A local average in the three-state Potts antiferromagnet in a field on the kagome lattice

The infinite kagome lattice has sites A, B and C in each cell (x,y). The bonds are A–B, A–B(−1,0), A–C, A–C(0,−1), B–C, B–C(1,−1) and their translates, where a bare letter means cell 0. Each site has a colour a, b or c. δᵢⱼ is 1 for equal colours, uᵢ is 1 for colour a, and both are otherwise 0. The Boltzmann weight has a factor (2/3)^δᵢⱼ for each bond and (1/3)^uᵢ for each site. Bound ⟨uᵢ⟩ on site C, averaged over the lattice's symmetries, in any periodic Gibbs state.

Bounds are rounded outwards (lower ones down, upper ones up), and the gaps between them come from the printed numbers.

Averaging over lattice symmetries and exchanging b and c keeps a state Gibbs. In a Gibbs state any finite set of free sites has Boltzmann probabilities given its boundary (the Dobrushin–Lanford–Ruelle equations), but the boundary's distribution is unknown. So any quantity's average lies between its least and greatest conditional mean, and terms that average to zero by symmetry may be added to it first. The tables give these conditional means, with one boundary state for each distinct row of means, and in each ⟨X⟩ is the wanted average.

Let site 0 = A be free, with the boundary 1 = B, 2 = B(−1,0), 3 = C, 4 = C(0,−1). Take X = u₀, Y = (u₁ + u₂ + u₃ + u₄)/4, V = (δ₀₁ + δ₀₂ + δ₀₃ + δ₀₄)/4 and W = (δ₁₃ + δ₂₄)/2. By symmetry ⟨X⟩ = ⟨Y⟩ and ⟨V⟩ = ⟨W⟩.
boundary | odds a:b:c | X | Y | V | W | X − (11/42)(X − Y) − (1/43)(V − W) | X − (6/31)(X − Y)
aaaa | 16:243:243 | 8/251 | 1 | 8/251 | 1 | 0.308 | 0.219
aaab | 8:54:81 | 8/143 | 3/4 | 3/22 | 1/2 | 0.246 | 0.190
aabb | 4:12:27 | 4/43 | 1/2 | 8/43 | 0 | 0.195 | 0.172
aabc | 2:9:9 | 1/10 | 1/2 | 11/40 | 0 | 0.198 | 0.177
abab | 4:12:27 | 4/43 | 1/2 | 8/43 | 1 | 0.219 | 0.172
abac | 2:9:9 | 1/10 | 1/2 | 11/40 | 1/2 | 0.210 | 0.177
abbb | 6:8:27 | 6/41 | 1/4 | 15/82 | 1/2 | 0.181 | 0.166
abbc | 1:2:3 | 1/6 | 1/4 | 1/3 | 0 | 0.1807 | 0.183
abcb | 1:2:3 | 1/6 | 1/4 | 1/3 | 1/2 | 0.192 | 0.183
bbbb | 27:16:81 | 27/124 | 0 | 4/31 | 1 | 0.181 | 0.176
bbbc | 9:8:18 | 9/35 | 0 | 3/10 | 1/2 | 0.194 | 0.207
bbcc | 3:4:4 | 3/11 | 0 | 4/11 | 0 | 0.193 | 75/341
bcbc | 3:4:4 | 3/11 | 0 | 4/11 | 1 | 0.216 | 75/341
X − (11/42)(X − Y) − (1/43)(V − W) is least at abbc, so ⟨X⟩ ≥ 0.1807. X − (6/31)(X − Y) is greatest at bbcc and bcbc, so ⟨X⟩ ≤ 75/341.

Let sites 0 = B(−1,0) and 1 = A be free, with the boundary 2 = A(−1,0), 3 = C(−1,0), 4 = C(0,−1), 5 = B, 6 = C. Take X = (u₀ + u₁)/2, Y = (u₂ + u₃ + u₄ + u₅ + u₆)/5 and V = u₄. By symmetry ⟨X⟩ = ⟨Y⟩ and ⟨X⟩ = ⟨V⟩.
boundary | X | Y | V | X − (5/33)(X − Y) − (1/28)(X − V) | X − (1/9)(X − Y) − (2/43)(X − V)
aaaaa | 0.0546 | 1 | 1 | 0.232 | 0.2036
aaaab | 0.074 | 4/5 | 1 | 0.217 | 0.198
aaabb | 0.102 | 3/5 | 1 | 0.210 | 0.199
aaabc | 0.1076 | 3/5 | 1 | 0.214 | 0.2038
aabaa | 0.093 | 4/5 | 0 | 0.197 | 0.167
aabab | 0.122 | 3/5 | 0 | 0.190 | 0.169
aabac | 0.125 | 3/5 | 0 | 0.193 | 0.172
aabbb | 0.160 | 2/5 | 0 | 0.191 | 0.179
aabbc | 0.172 | 2/5 | 0 | 0.200 | 0.189
aabcc | 0.170 | 2/5 | 0 | 0.199 | 0.188
abaab | 0.093 | 3/5 | 1 | 0.202 | 0.192
abaac | 52/565 | 3/5 | 1 | 0.201 | 0.191
ababb | 0.1217 | 2/5 | 1 | 0.195 | 0.193
ababc | 0.125 | 2/5 | 1 | 0.198 | 0.196
abacc | 0.119 | 2/5 | 1 | 0.193 | 0.191
abbab | 43/287 | 2/5 | 0 | 0.1824 | 0.171
abbac | 83/548 | 2/5 | 0 | 0.184 | 0.172
abbbb | 0.1876 | 1/5 | 0 | 0.183 | 0.180
abbbc | 0.1974 | 1/5 | 0 | 0.191 | 0.189
abbcc | 67/346 | 1/5 | 0 | 0.188 | 0.185
abcab | 5/32 | 2/5 | 0 | 0.188 | 0.176
abcbb | 1/5 | 1/5 | 0 | 0.193 | 0.191
abccc | 101/540 | 1/5 | 0 | 0.1823 | 0.180
bbabb | 43/287 | 1/5 | 1 | 0.188 | 0.195
bbabc | 83/548 | 1/5 | 1 | 0.189 | 0.196
bbacc | 86/599 | 1/5 | 1 | 0.183 | 0.190
bbbbb | 0.2244 | 0 | 0 | 0.1824 | 0.189
bbbbc | 0.2318 | 0 | 0 | 0.188 | 0.195
bbbcc | 33/146 | 0 | 0 | 0.184 | 0.190
bbcbb | 54/223 | 0 | 0 | 0.197 | 1956/9589
bbcbc | 6/25 | 0 | 0 | 0.195 | 0.202
bcabc | 5/32 | 1/5 | 1 | 0.193 | 0.200
X − (5/33)(X − Y) − (1/28)(X − V) is least at abccc, so ⟨X⟩ ≥ 0.1823. X − (1/9)(X − Y) − (2/43)(X − V) is greatest at bbcbb, so ⟨X⟩ ≤ 1956/9589.

Using every such identity gives a linear program for the boundary states' probabilities. Each row below adds one set of free sites, which replaces any that it contains. Gaps are relative to |⟨uᵢ⟩ − 1/3|, the distance from random states, which is 0.142 at the last row's midpoint.
region added | unknowns | ⟨uᵢ⟩ ≥ | ⟨uᵢ⟩ ≤ | gap | time
each single site | 17 | 0.184 | 0.205 | 15% | <0.01 s
B(−1,0), A | 70 | 0.1894 | 0.1931 | 2.6% | 0.02 s
C(0,−1), B(−1,0), A | 76 | 0.1899 | 0.1929 | 2.1% | 0.02 s
A, B, A(1,0) | 272 | 0.1902 | 0.1922 | 1.4% | 0.1 s
B(0,−1), C(0,−1), A(1,−1), A | 846 | 0.19114 | 0.19169 | 0.39% | 5 s
B(0,−1), C(0,−1), A(1,−1), A, B | 846 | 0.19114 | 0.19169 | 0.39% | 4 s
B(0,−1), C(0,−1), A(1,−1), C(1,−1), A, B | 324 | 0.19114 | 0.19169 | 0.39% | 0.6 s

In row 4, the range is [0.0837, 0.2483] from one region and its own symmetries alone, [0.1865, 0.1976] with identities between single sites and [0.1902, 0.1923] with those between pairs. With the weight (2/3)^(δᵢⱼ) changed to w^(δᵢⱼ), row 4 gives [0.2395, 0.2529] at w = 1/3, [0.2143, 0.2201] at w = 1/2, [0.1712, 0.1718] at w = 4/5 and [0.1605, 0.1607] at w = 7/8.